Seven quantum particles joined as a network of 10 bonds: bounds from springs

Seven distinguishable particles of mass 1, except that number 4 has mass 4, move in the three-dimensional continuum at zero total momentum. They are bonded along 12, 16, 17, 27, 34, 35, 37, 45, 57, 67, and H = Σpᵢ²/2mᵢ + Σ_bonds v(r), with ħ = 1. Bound the ground-state energy E for v = √r and v = r^(3/2).

Bounds are rounded outwards (lower ones down, upper ones up), and the constants in their formulas in the safe direction; error margins can move even an exact value by one in its last digit. Percentages come from the printed numbers.

If the kinetic energy is at least Σap², with each p conjugate to its bond, then E is at least the sum of the lowest levels e(a) of ap² + v. The naive split divides each particle's 1/2m equally among its bonds. Any springs kr²/2 on the bonds give a split that wastes nothing: if their ground state has ⟨r²⟩ = (3/2)D on a bond, then a = kD²/2 and p = Σₗ⟨rₗ·r⟩pₗ/⟨r²⟩ (optimized Hall–Post). In the tables D, a and e are rounded down in turn, and sums count each bond of a row. For k = 1 the normal modes' z = ω² solve (z − 2)²(z − 4)²(2z² − 13z + 5) = 0, and are 0.411, 2, 2, 4, 4, 6.09, so Σω = ΣD ≈ 9.937.
bonds | naive a | D | a
12, 16 | 1/6 + 1/4 = 5/12 | 1.103553 | 0.608914
17 | 1/6 + 1/10 = 4/15 | 0.951994 | 0.453146
27, 67 | 1/4 + 1/10 = 7/20 | 1.055547 | 0.557089
34, 45 | 1/6 + 1/16 = 11/48 | 0.826269 | 0.341360
35 | 1/6 + 1/6 = 1/3 | 0.999999 | 0.499999
37, 57 | 1/6 + 1/10 = 4/15 | 1.007056 | 0.507080

For v = √r, scaling gives e(a) ≥ 1.83339 a^(1/5). The best springs obey k ∝ 1/D^(3/4), solved by iteration (0.06 s) and rounded.
bond | naive e | e at k = 1 | tuned k | D | a | e
12 (×2) | 1.538 | 1.66022 | 0.74 | 1.26781 | 0.59471 | 1.65240
17 | 1.407 | 1.56495 | 0.84 | 1.06544 | 0.47676 | 1.58093
27 (×2) | 1.486 | 1.63094 | 0.77 | 1.20096 | 0.55528 | 1.62988
34 (×2) | 1.365 | 1.47875 | 1 | 0.84729 | 0.35895 | 1.49369
35 | 1.471 | 1.59605 | 0.84 | 1.06904 | 0.47999 | 1.58307
37 (×2) | 1.407 | 1.60055 | 0.82 | 1.10109 | 0.49708 | 1.59419
Summing over bonds gives E ≥ 14.470 (naive), 15.90192 (k = 1) and 15.90432 (tuned k). Parabolas α + 0.248 kr²/2 that touch v lie above it, so envelope theory gives Σα + (3/2)Σω ≤ 10.091 + 13.529 × √0.248, and E ≤ 16.829. A Gaussian with variances sD has ⟨H⟩ ≤ 3.3823/s + 12.600 s^(1/4), so E ≤ 15.976 at s = 1.06. Write it as exp(−ρ²/4s). Any function of this hyperradius ρ sees at most −0.75163∇² + 6.1819 √ρ in 18 dimensions, the operator that reproduces those terms, so E ≤ 15.962.
Thus 15.90432 ≤ E ≤ 15.962. Relative to the best upper bound, the three splits fall short by 9.3%, 0.38% and 0.36%, and the envelope misses by 5.4%. Tuning the springs closes 4% of the gap left at k = 1.

For v = r^(3/2), scaling gives e(a) ≥ 2.70809 a^(3/7). The best springs obey k ∝ 1/D^(1/4), solved by iteration (0.06 s) and rounded.
bond | naive e | e at k = 1 | tuned k | D | a | e
12 (×2) | 1.860 | 2.189424 | 0.92 | 1.146383 | 0.604529 | 2.182653
17 | 1.536 | 1.929019 | 0.96 | 0.980444 | 0.461409 | 1.944016
27 (×2) | 1.726 | 2.107529 | 0.93 | 1.093532 | 0.556052 | 2.105847
34 (×2) | 1.440 | 1.708485 | 1 | 0.832093 | 0.346189 | 1.718802
35 | 1.691 | 2.012101 | 0.95 | 1.019294 | 0.493506 | 2.000861
37 (×2) | 1.536 | 2.024264 | 0.95 | 1.031117 | 0.505021 | 2.020737
Summing over bonds gives E ≥ 16.351 (naive), 20.000524 (k = 1) and 20.000955 (tuned k). Parabolas α + 1.49 kr²/2 that touch v lie above it, so envelope theory gives Σα + (3/2)Σω ≤ 2.981 + 14.515 × √1.49, and E ≤ 20.699. A Gaussian with variances sD has ⟨H⟩ ≤ 3.62857/s + 21.8089 s^(3/4), so E ≤ 20.018 at s = 0.423. Functions of its hyperradius see at most −0.806349∇² + 2.52151 ρ^(3/2) in 18 dimensions, so E ≤ 20.014.
Thus 20.000955 ≤ E ≤ 20.014. Relative to the best upper bound, the three splits fall short by 18%, 0.067% and 0.065%, and the envelope misses by 3.4%. Tuning the springs closes 3% of the gap left at k = 1.